Raising a lower bound one three-body moment at a time: one C=Se bond and one lone pair of selenoformaldehyde

Selenoformaldehyde (CH₂Se, SMILES C=[Se]). Bond lengths in Å: C–Se 1.74. We keep 6 electrons in 5 localized RHF/def2-SVP orbitals, and freeze the other 36. Filled in the mean field: 1 = σ(C–Se), 2 = s(Se), 3 = π(C–Se). Empty: 4 = π*(C–Se), 5 = σ*(C–Se).

Let a_p and b_p remove an up and a down electron from orbital p, and E_pq = a_p†a_q + b_p†b_q. Then H = Σ h_pq E_pq + ½ Σ (pq|rs) (E_pq E_rs − δ_qr E_ps) is defined by these rounded integrals, with h_pq = h_qp and (pq|rs) = (qp|rs) = (rs|pq). Any others are set to zero. That can drop small repulsion integrals, apart from their mean field, which we add to h. With that and the rounding, this H is only a model of the active space. Energies are in millihartree.
h11 = −2910, h22 = −2503, h33 = −2201, h44 = −2006, h55 = −1960, h12 = −220, h15 = 2, h25 = 172, h34 = 30
(11|11) = 649, (11|22) = 334, (11|33) = 426, (11|44) = 434, (11|55) = 521, (22|22) = 511, (22|33) = 335, (22|44) = 317, (22|55) = 365, (33|33) = 378, (33|44) = 381, (33|55) = 386, (44|44) = 430, (44|55) = 406, (55|55) = 474
(12|12) = 14, (13|13) = 48, (14|14) = 21, (15|15) = 116, (23|23) = 42, (24|24) = 42, (25|25) = 48, (34|34) = 115, (35|35) = 22, (45|45) = 28
(11|12) = 25, (11|15) = 76, (11|25) = −76, (11|34) = 59, (22|12) = −3, (22|15) = −68, (22|25) = 30, (22|34) = −94, (33|12) = 16, (33|15) = 17, (33|25) = −40, (33|34) = 13, (44|12) = 5, (44|15) = 62, (44|25) = −37, (44|34) = 66, (55|12) = 11, (55|15) = 51, (55|25) = −42, (55|34) = 32
(12|15) = −16, (12|25) = −21, (12|34) = −8, (13|14) = 15, (13|23) = 18, (13|24) = −20, (13|35) = −4, (13|45) = 31, (14|23) = −5, (14|35) = 17, (14|45) = 13, (15|25) = −14, (15|34) = 88, (23|24) = −41, (23|35) = −15, (23|45) = 9, (24|35) = 9, (24|45) = −11, (25|34) = −18

E₀ is the lowest energy of this finite-basis H for N↑ = 3 up and N↓ = 3 down electrons. Write u_p = a_p†a_p and d_p = b_p†b_p for the occupations. ⟨H⟩ is linear in the moments, the expectation values of normal-ordered products, which make up the reduced density matrices (RDMs). As H is real, we can take the state to be real, so that a product and its adjoint have the same moment. We also average every state over exchanging up and down, so that ⟨d1⟩ = ⟨u1⟩ and so on. Minimizing ⟨H⟩ over all values of the moments that meet a chosen set of necessary conditions is a semidefinite program, and gives a lower bound (the variational 2-RDM method, or bootstrap).

The N-representability conditions that we impose are:
- Sum rules: ⟨(N↑ − 3)X⟩ = ⟨(N↓ − 3)X⟩ = 0, where X is 1, a_p†a_q or b_p†b_q.
- Products of occupations have the moments of some probability distribution over determinants. Any other moment has the box bounds ±0.5.
- The square O†O has ⟨O†O⟩ ≥ 0 for every real combination O of the operators in a chosen basis, so that their moment matrix ⟨A†B⟩ is positive semidefinite. It has a block for each way of changing N↑ and N↓, up to exchanging them: a†a (with b†b and 1), a†b, aa, ba, a†a†, a†b†, a and a†. Complete blocks give the P (pair), Q (hole pair) and G (particle–hole) conditions.

This H is small enough to diagonalize, so we do that first. To make a trial state, we take the main kets of the exact lowest state, and optimize and round their amplitudes. This trial state, which we don't normalize, gives an upper bound. In its kets, pq creates the singlet pair a_p†b_q† + a_q†b_p†, and pp creates a_p†b_p†.
ψ = 500|11 22 33⟩ − 106|11 22 44⟩ − 32|22 33 55⟩ + 24|11 22 34⟩ − 19|15 22 34⟩ − 15|11 33 44⟩ − 13|11 33 55⟩ + 13|13 22 45⟩ + 12|22 44 55⟩ + 11|11 25 34⟩ − 9|11 22 55⟩ − 8|12 33 55⟩ − 7|15 22 33⟩ − 7|22 33 44⟩ − 5|12 33 44⟩ + 4|11 44 55⟩ + 4|12 44 55⟩ + 4|15 22 44⟩ + 2|11 23 45⟩ + 2|15 33 44⟩ − 2|22 34 55⟩
Its energy is U ≈ −9573.301, and its correlation energy, counted from its first ket, is 55. The orbitals hold 1.98, 1.99, 1.90, 0.11 and 0.03 electrons, each rounded separately. By the gap we mean U minus the lower bound, and by a gain or loss a rise or fall of the lower bound.

Let T be a product that moves one or two electrons, and let Π project on a pattern of occupations of some spin orbitals that T leaves alone, its spectators. The Cauchy–Schwarz inequality gives |⟨ΠT⟩| ≤ √(⟨ΠT†T⟩⟨ΠTT†⟩), which is the condition from a 2×2 moment matrix. For T = a1†a2, say, T†T = u2(1 − u1) and TT† = u1(1 − u2). So the right side has the probabilities of the determinants that ΠT acts on and leads to, and our distribution gives both. With one spectator for a T that moves two electrons, or two for a T that moves one, the left sides for all the patterns share a single new three-body moment z: the average of T times the spectators' occupations. Each confines z to an interval, and if the intervals don't meet, the minimizer is ruled out.

We start with these operators in the basis:
Complete blocks: a†a, a†b
The bound is then −9584.16.

At each step we add one three-body moment with its inequalities. A candidate's conflict is the highest lower end of its intervals minus the lowest upper end, which is never positive in a true state. We work it out for every new moment whose patterns can all occur. Where it is positive, we shortlist the moments with the largest conflicts, the best by a cheap score that uses ψ, and a few at random. We try each candidate by solving again, and keep the best. Those that we show or work through are picked afterwards: the winner, and a random sample of the others. Choices are made before rounding, and ties or very near ties are broken arbitrarily. Gains, losses and computed bounds follow from the rounded gaps, so a very small gain or loss shows as zero. Moments, matrix entries, weights and other diagnostics are each rounded from unrounded values, so they can disagree in the last digits, or show as zero when small. Numbers are computed in floating point unless they are called proved. Proved bounds are rounded outwards, and the windows between them come from the printed numbers, as do percentages. By the minimizer we mean the optimal moments, taken near their analytic centre if they aren't unique.

Step 1. The gap is 10.86. We try 15 candidates, and show 6.
The off-diagonal moments that lower the minimizer's energy most, relative to ψ, are ⟨a1†b1†b5a5⟩ = −0.095 (−0.065 in ψ; coefficient 232 in ⟨H⟩, counting every term with this moment), ⟨a2†b2†b5a5⟩ = −0.08 (−0.03 in ψ; coefficient 96 in ⟨H⟩), ⟨a2†a5⟩ = −0.005 (0.001 in ψ; coefficient 688 in ⟨H⟩) and ⟨a3†b3†b4a4⟩ = −0.218 (−0.200 in ψ; coefficient 230 in ⟨H⟩).
The minimizer's likeliest determinants, leaving out mirror images, have these probabilities (and in ψ): u1u2u3d1d2d3 0.92 (0.93), u1u2u4d1d2d4 0.045 (0.042), u1u2u3d1d2d4 0.0046 (0.0021), u2u3u5d2d3d5 0.0026 (0.0038), u1u2u3d2d3d5 0.0024 (0.0002), u1u4u5d2d4d5 0.0022 (0.0001), u1u2u4d2d3d5 0.0020 (0.0038).
Take T = a2†b2†b5a5 and z = ⟨u1T⟩. The minimizer has ⟨T⟩ = −0.083 (−0.03 in ψ; coefficient 96 in ⟨H⟩).
For u1 = 1, |z| ≤ √(0.00167 × 0.98) = 0.040.
For u1 = 0, |⟨T⟩ − z| ≤ √(0.0017 × 0) = 0.000, so −0.083 ≤ z ≤ −0.083.
The conflict is 0.043, and adding z gains 2.01.
Other candidates:
T | spectators | conflict | gain
a1†a3†a5a4 | d2 | 0.041 | 0.11
a1†a3†a5a4 | d5 | 0.038 | 0.10
a2†b2†b4a4 | u3 | 0.038 | 0.86
a2†b2†b5a5 | u4 | 0.070 | 1.99
a3†b3†b5a5 | u4 | 0.061 | 0.64
We keep T = a2†b2†b5a5 with spectator u1.

Step 2. The gap is 8.85. We try 15 candidates, and show 11.
(a) Take T = a1†b1†b5a5 and z = ⟨u4T⟩. The minimizer has ⟨T⟩ = −0.090 (−0.065 in ψ; coefficient 232 in ⟨H⟩).
For u4 = 1, |z| ≤ √(0.0038 × 0.049) = 0.014.
For u4 = 0, |⟨T⟩ − z| ≤ √(0.00308 × 0.93) = 0.054, so −0.144 ≤ z ≤ −0.036.
The conflict is 0.022, and adding z gains 0.18.
(b) Take T = a2†b2†b4a4 and z = ⟨u5T⟩. The minimizer has ⟨T⟩ = −0.071 (−0.03 in ψ; coefficient 84 in ⟨H⟩).
For u5 = 1, |z| ≤ √(0.0040 × 0.0040) = 0.004.
For u5 = 0, |⟨T⟩ − z| ≤ √(0 × 0.93) = 0.000, so −0.071 ≤ z ≤ −0.071.
The conflict is 0.067, and adding z gains 1.46.
Other candidates:
T | spectators | conflict | gain
a1†a2 | u5, d4 | 0.0030 | 0.21
a1†b1†b4a4 | u5 | 0.055 | 0.63
a1†b1†b5a5 | u2 | 0.019 | 0.19
a2†b2†b4a4 | u1 | 0.016 | 0.21
a2†b2†b5a5 | u4 | 0.040 | 0.30
a3†b3†b4a4 | u2 | 0.010 | 0.19
a3†b3†b5a5 | u2 | 0.020 | 0.01
a3†b3†b5a5 | u4 | 0.034 | 0.31
a2†b4†b3a5 | u4 | 0.0018 | 0.01
We keep T = a2†b2†b4a4 with spectator u5.

Step 3. The gap is 7.39. We try 15 candidates, and show 11.
Off the diagonal, the energy is lowered most by ⟨a1†b1†b5a5⟩ = −0.090 (−0.065 in ψ; coefficient 232 in ⟨H⟩), ⟨a3†b3†b4a4⟩ = −0.218 (−0.200 in ψ; coefficient 230 in ⟨H⟩), ⟨a2†a5⟩ = −0.002 (0.001 in ψ; coefficient 688 in ⟨H⟩) and ⟨a2†b2†b5a5⟩ = −0.045 (−0.026 in ψ; coefficient 96 in ⟨H⟩).
(a) Take T = a1†a5†a4a3 and z = ⟨d1T⟩. The minimizer has ⟨T⟩ = −0.00094 (−0.00074 in ψ; coefficient 56 in ⟨H⟩).
For d1 = 1, |z| ≤ √(0.00059 × 0) = 0.00000.
For d1 = 0, |⟨T⟩ − z| ≤ √(0 × 0.000000000006) = 0.00000, so −0.00094 ≤ z ≤ −0.00094.
The conflict is 0.00094, and adding z gains 0.04.
(b) Take T = a3†b3†b5a5 and z = ⟨u4T⟩. The minimizer has ⟨T⟩ = −0.050 (−0.017 in ψ; coefficient 44 in ⟨H⟩).
For u4 = 1, |z| ≤ √(0.0045 × 0.0019) = 0.003.
For u4 = 0, |⟨T⟩ − z| ≤ √(0 × 0.92) = 0.000, so −0.050 ≤ z ≤ −0.050.
The conflict is 0.047, and adding z gains 0.28.
Other candidates:
T | spectators | conflict | gain
a1†a2 | u4, d5 | 0.0018 | 0.05
a1†a3†a5a4 | d3 | 0.018 | 0.02
a1†a3†a5a4 | d4 | 0.034 | 0.02
a2†a3†a5a4 | d2 | 0.016 | 0.03
a2†a3†a5a4 | d3 | 0.021 | 0.03
a2†a3†a5a4 | d4 | 0.021 | 0.04
a1†b1†b4a4 | u5 | 0.049 | 0.57
a1†b1†b5a5 | u4 | 0.013 | 0.06
a2†b2†b5a5 | u4 | 0.035 | 0.21
We keep T = a1†b1†b4a4 with spectator u5.

Step 4. The gap is 6.82. We try 15 candidates, and show 9.
The minimizer's likeliest determinants, leaving out mirror images, have these probabilities (and in ψ): u1u2u3d1d2d3 0.92 (0.93), u1u2u4d1d2d4 0.048 (0.042), u1u2u3d1d2d4 0.0052 (0.0021), u2u3u5d2d3d5 0.0028 (0.0038), u1u2u3d2d3d5 0.0026 (0.0002), u1u2u4d2d3d5 0.0023 (0.0038), u1u4u5d1d4d5 0.0021 (0.0001).
Take T = a2†b2†b5a5 and z = ⟨u4T⟩. The minimizer has ⟨T⟩ = −0.045 (−0.026 in ψ; coefficient 96 in ⟨H⟩).
For u4 = 1, |z| ≤ √(0.0021 × 0.053) = 0.011.
For u4 = 0, |⟨T⟩ − z| ≤ √(0.000033 × 0.92) = 0.006, so −0.051 ≤ z ≤ −0.039.
The conflict is 0.028, and adding z gains 0.25.
Other candidates:
T | spectators | conflict | gain
a1†a3†a5a4 | d3 | 0.025 | 0.03
a1†a3†a5a4 | d5 | 0.036 | 0.01
a2†a3†a5a4 | d2 | 0.0032 | 0.01
a2†a3†a5a4 | d5 | 0.022 | 0.09
a2†b2†b5a5 | u3 | 0.029 | 0.15
a1†b3†b5a4 | u3 | 0.023 | 0.03
a3†b3†b5a5 | u4 | 0.023 | 0.14
a3†b5†b4a5 | u1 | 0.00058 | 0.01
We keep T = a2†b2†b5a5 with spectator u4.

Step 5. The gap is 6.57. We try 15 candidates, and show 11.
Off the diagonal, the energy is lowered most by ⟨a1†b1†b5a5⟩ = −0.084 (−0.065 in ψ; coefficient 232 in ⟨H⟩), ⟨a3†b3†b4a4⟩ = −0.219 (−0.200 in ψ; coefficient 230 in ⟨H⟩), ⟨a2†a5⟩ = −0.0019 (0.0015 in ψ; coefficient 688 in ⟨H⟩) and ⟨a2†b2†b5a5⟩ = −0.042 (−0.026 in ψ; coefficient 96 in ⟨H⟩).
(a) Take T = a1†b1†b5a5 and z = ⟨u4T⟩. The minimizer has ⟨T⟩ = −0.0843 (−0.065 in ψ; coefficient 232 in ⟨H⟩).
For u4 = 1, |z| ≤ √(0.00256 × 0.0559) = 0.0120.
For u4 = 0, |⟨T⟩ − z| ≤ √(0.003356 × 0.923) = 0.0557, so −0.1400 ≤ z ≤ −0.0286.
The conflict is 0.0166, and adding z gains 0.22.
(b) Take T = a2†b2†b4a3 and z = ⟨d5T⟩. The minimizer has ⟨T⟩ = 0.0108 (0.002 in ψ; coefficient −164 in ⟨H⟩).
For d5 = 1, |z| ≤ √(0.00043 × 0.0023) = 0.0010.
For d5 = 0, |⟨T⟩ − z| ≤ √(0.00181 × 0.0058) = 0.0032, so 0.0076 ≤ z ≤ 0.0140.
The conflict is 0.0066, and adding z gains 0.37.
Other candidates:
T | spectators | conflict | gain
a1†a3†a5a4 | d4 | 0.027 | 0.02
a1†a3†a5a4 | d5 | 0.035 | 0.02
a2†a3†a5a4 | d4 | 0.022 | 0.04
a2†a3†a5a4 | d5 | 0.023 | 0.08
a1†b1†b5a5 | u2 | 0.0093 | 0.23
a1†b1†b5a5 | u3 | 0.015 | 0.19
a1†b3†b4a5 | d5 | 0.0086 | 0.01
a1†b3†b5a4 | u5 | 0.023 | 0.02
a3†b5†b3a5 | u4 | 0.0018 | 0.08
We keep T = a2†b2†b4a3 with spectator d5.

Step 6. The gap is 6.20. We try 15 candidates, and show 10.
Take T = a1†a2 and z = ⟨u5d1T⟩. The minimizer has ⟨T⟩ = 0.00516 (0.0038 in ψ; coefficient −880 in ⟨H⟩), ⟨d1T⟩ = 0.00409 (0.0025 in ψ; coefficient 100 in ⟨H⟩) and ⟨u5T⟩ = 0.00413 (0.0034 in ψ; coefficient 100 in ⟨H⟩).
For u5 = 1 and d1 = 1, |z| ≤ √(0.00633 × 0.001288) = 0.00286.
For u5 = 1 and d1 = 0, |⟨u5T⟩ − z| ≤ √(0.00513 × 0.001069) = 0.00234, so 0.00179 ≤ z ≤ 0.00647.
For u5 = 0 and d1 = 1, |⟨d1T⟩ − z| ≤ √(0 × 0.0020) = 0.00000, so 0.00409 ≤ z ≤ 0.00409.
For u5 = 0 and d1 = 0, |⟨T⟩ − ⟨d1T⟩ − ⟨u5T⟩ + z| ≤ √(0.00041 × 0) = 0.00000, so 0.00306 ≤ z ≤ 0.00306.
The conflict is 0.00123, and adding z gains 0.06.
Other candidates:
T | spectators | conflict | gain
a3†a4 | u2, d1 | 0.00049 | 0.01
a1†a3†a5a4 | d5 | 0.035 | 0.02
a2†a3†a5a4 | d1 | 0.017 | 0.06
a1†a4†a5a3 | d4 | 0.0014 | 0.01
a1†b1†b5a5 | u2 | 0.012 | 0.28
a1†b1†b5a5 | u4 | 0.021 | 0.23
a1†b3†b4a5 | u3 | 0.013 | 0.03
a1†b3†b4a5 | d5 | 0.018 | 0.02
a1†b3†b5a4 | u5 | 0.022 | 0.03
We keep T = a1†b1†b5a5 with spectator u2.

Step 7. The gap is 5.92. We try 15 candidates, and show 8.
Off the diagonal, the energy is lowered most by ⟨a1†b1†b5a5⟩ = −0.084 (−0.065 in ψ; coefficient 232 in ⟨H⟩), ⟨a3†b3†b4a4⟩ = −0.217 (−0.200 in ψ; coefficient 230 in ⟨H⟩), ⟨a2†a5⟩ = −0.0019 (0.0015 in ψ; coefficient 688 in ⟨H⟩) and ⟨a2†b2†b4a4⟩ = −0.044 (−0.028 in ψ; coefficient 84 in ⟨H⟩).
The minimizer's likeliest determinants, leaving out mirror images, have these probabilities (and in ψ): u1u2u3d1d2d3 0.92 (0.93), u1u2u4d1d2d4 0.048 (0.042), u1u2u3d1d2d4 0.0057 (0.0021), u2u3u5d2d3d5 0.0040 (0.0038), u2u4u5d2d4d5 0.0031 (0.0005), u1u2u3d2d3d5 0.0024 (0.0002), u1u3u4d1d3d4 0.0020 (0.0008).
(a) Take T = a1†b1†b5a5 and z = ⟨u4T⟩. The minimizer has ⟨T⟩ = −0.0839 (−0.065 in ψ; coefficient 232 in ⟨H⟩).
For u4 = 1, |z| ≤ √(0.00319 × 0.0552) = 0.0133.
For u4 = 0, |⟨T⟩ − z| ≤ √(0.004030 × 0.924) = 0.0610, so −0.1449 ≤ z ≤ −0.0229.
The conflict is 0.0096, and adding z gains 0.02.
(b) Take T = a3†b3†b5a5 and z = ⟨u4T⟩. The minimizer has ⟨T⟩ = −0.042 (−0.017 in ψ; coefficient 44 in ⟨H⟩).
For u4 = 1, |z| ≤ √(0.0045 × 0.0022) = 0.003.
For u4 = 0, |⟨T⟩ − z| ≤ √(0 × 0.92) = 0.000, so −0.042 ≤ z ≤ −0.042.
The conflict is 0.039, and adding z gains 0.26.
Other candidates:
T | spectators | conflict | gain
a1†a3†a5a4 | d5 | 0.034 | 0.01
a2†a3†a5a4 | d4 | 0.016 | 0.04
a2†a3†a5a4 | d5 | 0.016 | 0.02
a1†b3†b4a5 | d5 | 0.016 | 0.01
a1†b3†b5a3 | d4 | 0.0011 | 0.01
a1†b3†b5a4 | d4 | 0.023 | 0.09
We keep T = a3†b3†b5a5 with spectator u4.

Step 8. The gap is 5.66. We try 15 candidates, and show 8.
Take T = a1†b3†b4a5 and z = ⟨u3T⟩. The minimizer has ⟨T⟩ = −0.0618 (−0.0609 in ψ; coefficient 352 in ⟨H⟩).
For u3 = 1, |z| ≤ √(0.002135 × 0.920) = 0.0443.
For u3 = 0, |⟨T⟩ − z| ≤ √(0.00242 × 0.0072) = 0.0042, so −0.0660 ≤ z ≤ −0.0576.
The conflict is 0.0133, and adding z gains 0.03.
Other candidates:
T | spectators | conflict | gain
a1†a3†a5a4 | d3 | 0.033 | 0.04
a2†a3†a5a4 | d1 | 0.026 | 0.04
a1†b1†b4a3 | d5 | 0.0029 | 0.04
a1†b2†b5a5 | u4 | 0.0015 | 0.00
a1†b3†b4a5 | u4 | 0.019 | 0.06
a1†b3†b4a5 | d1 | 0.014 | 0.02
a1†b3†b5a4 | u5 | 0.018 | 0.09
We keep T = a1†b3†b5a4 with spectator u5.

Step 9. The gap is 5.57. We try 15 candidates, and show 7.
Off the diagonal, the energy is lowered most by ⟨a1†b1†b5a5⟩ = −0.080 (−0.065 in ψ; coefficient 232 in ⟨H⟩), ⟨a3†b3†b4a4⟩ = −0.215 (−0.200 in ψ; coefficient 230 in ⟨H⟩), ⟨a2†a5⟩ = −0.0018 (0.0015 in ψ; coefficient 688 in ⟨H⟩) and ⟨a2†b2†b4a4⟩ = −0.045 (−0.028 in ψ; coefficient 84 in ⟨H⟩).
(a) Take T = a1†a3†a5a4 and z = ⟨d5T⟩. The minimizer has ⟨T⟩ = 0.0369 (0.0361 in ψ; coefficient −284 in ⟨H⟩).
For d5 = 1, |z| ≤ √(0.0024 × 0.00217) = 0.0023.
For d5 = 0, |⟨T⟩ − z| ≤ √(0.000297 × 0.924) = 0.0166, so 0.0203 ≤ z ≤ 0.0535.
The conflict is 0.0180, and adding z gains 0.02.
(b) Take T = a2†a3†a5a4 and z = ⟨d4T⟩. The minimizer has ⟨T⟩ = −0.028 (−0.021 in ψ; coefficient 108 in ⟨H⟩).
For d4 = 1, |z| ≤ √(0.00085 × 0.0059) = 0.002.
For d4 = 0, |⟨T⟩ − z| ≤ √(0.000017 × 0.92) = 0.004, so −0.032 ≤ z ≤ −0.024.
The conflict is 0.022, and adding z gains 0.12.
Other candidates:
T | spectators | conflict | gain
a1†a2 | d3, d5 | 0.0018 | 0.04
a1†a3†a5a4 | d3 | 0.017 | 0.03
a2†a3†a5a4 | d1 | 0.022 | 0.08
a1†b3†b4a5 | u3 | 0.012 | 0.04
a1†b5†b3a4 | u2 | 0.0010 | 0.03
We keep T = a2†a3†a5a4 with spectator d4.

Step 10. The gap is 5.45. We try 15 candidates, and show 10.
The minimizer's likeliest determinants, leaving out mirror images, have these probabilities (and in ψ): u1u2u3d1d2d3 0.92 (0.93), u1u2u4d1d2d4 0.049 (0.042), u2u3u5d2d3d5 0.0048 (0.0038), u1u2u3d1d2d4 0.0045 (0.0021), u1u2u4d2d3d5 0.0023 (0.0038), u1u3u4d1d3d4 0.0019 (0.0008), u2u4u5d2d4d5 0.0014 (0.0005).
(a) Take T = a1†a2 and z = ⟨u4d2T⟩. The minimizer has ⟨T⟩ = 0.0050 (0.0038 in ψ; coefficient −880 in ⟨H⟩), ⟨u4T⟩ = 0.0024 (0.0013 in ψ; coefficient 20 in ⟨H⟩) and ⟨d2T⟩ = 0.0043 (0.0030 in ψ; coefficient −12 in ⟨H⟩).
For u4 = 1 and d2 = 1, |z| ≤ √(0.0028 × 0.00097) = 0.0016.
For u4 = 1 and d2 = 0, |⟨u4T⟩ − z| ≤ √(0.00032 × 0.0024) = 0.0009, so 0.0015 ≤ z ≤ 0.0033.
For u4 = 0 and d2 = 1, |⟨d2T⟩ − z| ≤ √(0.0081 × 0) = 0.0000, so 0.0043 ≤ z ≤ 0.0043.
For u4 = 0 and d2 = 0, |⟨T⟩ − ⟨u4T⟩ − ⟨d2T⟩ + z| ≤ √(0.00078 × 0.0012) = 0.0010, so 0.0007 ≤ z ≤ 0.0027.
The conflict is 0.0027, and adding z gains 0.16.
(b) Take T = a1†b3†b4a5 and z = ⟨u3T⟩. The minimizer has ⟨T⟩ = −0.0632 (−0.0609 in ψ; coefficient 352 in ⟨H⟩).
For u3 = 1, |z| ≤ √(0.003224 × 0.921) = 0.0545.
For u3 = 0, |⟨T⟩ − z| ≤ √(0.00143 × 0.0068) = 0.0031, so −0.0663 ≤ z ≤ −0.0601.
The conflict is 0.0056, and adding z gains 0.01.
Other candidates:
T | spectators | conflict | gain
a3†a4 | d2, d4 | 0.00069 | 0.06
a1†a3†a5a4 | d3 | 0.014 | 0.03
a1†a3†a5a4 | d4 | 0.011 | 0.02
a1†a3†a5a4 | d5 | 0.016 | 0.02
a1†b3†b4a5 | d1 | 0.0063 | 0.02
a1†b3†b4a5 | d5 | 0.0085 | 0.02
a1†b5†b2a5 | u2 | 0.00038 | 0.02
a2†b5†b4a4 | d1 | 0.00020 | 0.00
We keep T = a1†a2 with spectators u4 and d2.

Step 11. The gap is 5.29. We try 16 candidates, and show 7.
Off the diagonal, the energy is lowered most by ⟨a3†b3†b4a4⟩ = −0.216 (−0.200 in ψ; coefficient 230 in ⟨H⟩), ⟨a2†a5⟩ = −0.003 (0.001 in ψ; coefficient 688 in ⟨H⟩), ⟨a1†b1†b5a5⟩ = −0.078 (−0.065 in ψ; coefficient 232 in ⟨H⟩) and ⟨a2†b2†b3a3⟩ = −0.011 (0.006 in ψ; coefficient 84 in ⟨H⟩).
Take T = a1†b3†b4a5 and z = ⟨d5T⟩. The minimizer has ⟨T⟩ = −0.0622 (−0.0609 in ψ; coefficient 352 in ⟨H⟩).
For d5 = 1, |z| ≤ √(0.00167 × 0.0047) = 0.0028.
For d5 = 0, |⟨T⟩ − z| ≤ √(0.002937 × 0.924) = 0.0521, so −0.1143 ≤ z ≤ −0.0101.
The conflict is 0.0073, and adding z gains 0.02.
Other candidates:
T | spectators | conflict | gain
a1†a3†a5a4 | d4 | 0.011 | 0.03
a1†a3†a5a4 | d5 | 0.013 | 0.02
a2†a3†a5a4 | d5 | 0.0077 | 0.05
a1†b3†b4a5 | u4 | 0.0081 | 0.02
a1†b3†b5a4 | u3 | 0.0011 | 0.00
a2†b3†b5a4 | u5 | 0.0090 | 0.01
We keep T = a2†a3†a5a4 with spectator d5.

With 11 three-body moments, the bound is −9578.54 and the gap is 5.24. We stop here, because our limited search finds no candidate that gains much, though a wider one might. This is what each of the earlier moments is now worth:
T | spectators | gain when added | loss if removed now
a2†b2†b5a5 | u1 | 2.01 | 0.21
a2†b2†b4a4 | u5 | 1.46 | 1.04
a1†b1†b4a4 | u5 | 0.57 | 0.56
a2†b2†b5a5 | u4 | 0.25 | 0.06
a2†b2†b4a3 | d5 | 0.37 | 0.35
a1†b1†b5a5 | u2 | 0.28 | 0.32
a3†b3†b5a5 | u4 | 0.26 | 0.47
a1†b3†b5a4 | u5 | 0.09 | 0.17
a2†a3†a5a4 | d4 | 0.12 | 0.06
a1†a2 | u4, d2 | 0.16 | 0.19
For comparison, complete P, Q and G conditions with our distribution over determinants but none of these inequalities would leave a gap of 2.673. Adding the T1 and T2 conditions as well, ⟨O†O + OO†⟩ ≥ 0 for every cubic O, would leave 0.142.

The sum-of-squares certificate for the conditions that we chose, rounded to rational numbers and verified in exact arithmetic, proves E₀ ≥ −9578.55.

With the trial state, we have proved −9578.55 ≤ E₀ ≤ −9573.30, a window of 5.25, or 10% of ψ's correlation energy. Our earlier diagonalization gave E₀ ≈ −9573.40, so the lower bound is off by 5.15 and the upper by 0.10.